Two coupled potential curves

(a) A particle on the line with two internal states has H = −d²/dx² + [[V₁, C], [C, V₂]] (ħ²/2m = 1), with V₁ = x² + 4x, V₂ = x² − 4x and C = 1. Enclose its lowest energy E₀.
(b) As in (a), with V₂ = x² − 4x + 1.

Bounds are rounded outwards (lower ones down, upper ones up). Gaps and percentages come from the rounded numbers as printed.

(a) Each channel obeys −d²/dx² ≥ W′ − W² with a W of its own. So with Uᵢ = Vᵢ + Wᵢ′ − Wᵢ², H ≥ E if U₁ > E and (U₁ − E)(U₂ − E) ≥ C² everywhere.

The uncoupled oscillators' W₁ = x + 2 and W₂ = x − 2 give the constants −3 and −3, so E₀ ≥ −3 − √1 = −4.

Take W₁ = 2x/3 + 4/3 and W₂ = 2x/3 − 4/3, and E = −7/2. Then
  U₁ − E = 5x²/9 + 20x/9 + 43/18 = (5/9)(x + 2)² + 1/6
  U₂ − E = 5x²/9 − 20x/9 + 43/18
  (U₁ − E)(U₂ − E) − C² = 25x⁴/81 − 185x²/81 + 1525/324 = (25/81)(x² − 37/10)² + 13/27
so E₀ ≥ −7/2 = −3.5.

Upper bound. Put exp(−a(x − bᵢ)²/2) in channel i, with overlap exp(−a(b₁ − b₂)²/4). For a = 1, b₁ = −2 and b₂ = −1, the channels' energies are 1/2 + 1/2 − 4 = −3 and 1/2 + 1/2 + 5 = 6, and their coupling is e^(−1/4). So E₀ ≤ 3/2 − √((9/2)² + e^(−1/2)) < −3.066.

So −3.500 ≤ E₀ ≤ −3.066, a gap of 45% of the height above the lower adiabatic curve's minimum (0.969). Numerically (uncertified) E₀ ≈ −3.0931. On the same scale the lower bounds −4.000 and −3.500 miss it by 94% and 42%, and the upper by 2.8%.

(b) The uncoupled oscillators' W₁ = x + 2 and W₂ = x − 2 give the constants −3 and −2, so E₀ ≥ −5/2 − √((1/2)² + 1) = −5/2 − √5/2 > −3.6181.

Take W₁ = 19x/20 + 19/10 and W₂ = x/2 − 9/10, and E = −63/20. Then
  U₁ − E = 39x²/400 + 39x/100 + 49/100 = (39/400)(x + 2)² + 1/10
  U₂ − E = 3x²/4 − 31x/10 + 96/25
  (U₁ − E)(U₂ − E) − C² = 117x⁴/1600 − 39x³/4000 − 4671x²/10000 − 107x/5000 + 551/625 = (117/1600)(x² − x/15 − 10/3)² + (803/40000)(x − 98/73)² + 1502/45625
so E₀ ≥ −63/20 = −3.15.

For a = 1, b₁ = −2 and b₂ = −3/2, the channels' energies are 1/2 + 1/2 − 4 = −3 and 1/2 + 1/2 + 37/4 = 41/4, and their coupling is e^(−1/16). So E₀ ≤ 29/8 − √((53/8)² + e^(−1/8)) < −3.0662.

So −3.1500 ≤ E₀ ≤ −3.0662, a gap of 8.5% of the height above the lower adiabatic curve's minimum (0.991). Numerically (uncertified) E₀ ≈ −3.06765. On the same scale the lower bounds −3.6181 and −3.1500 miss it by 56% and 8.3%, and the upper by 0.15%.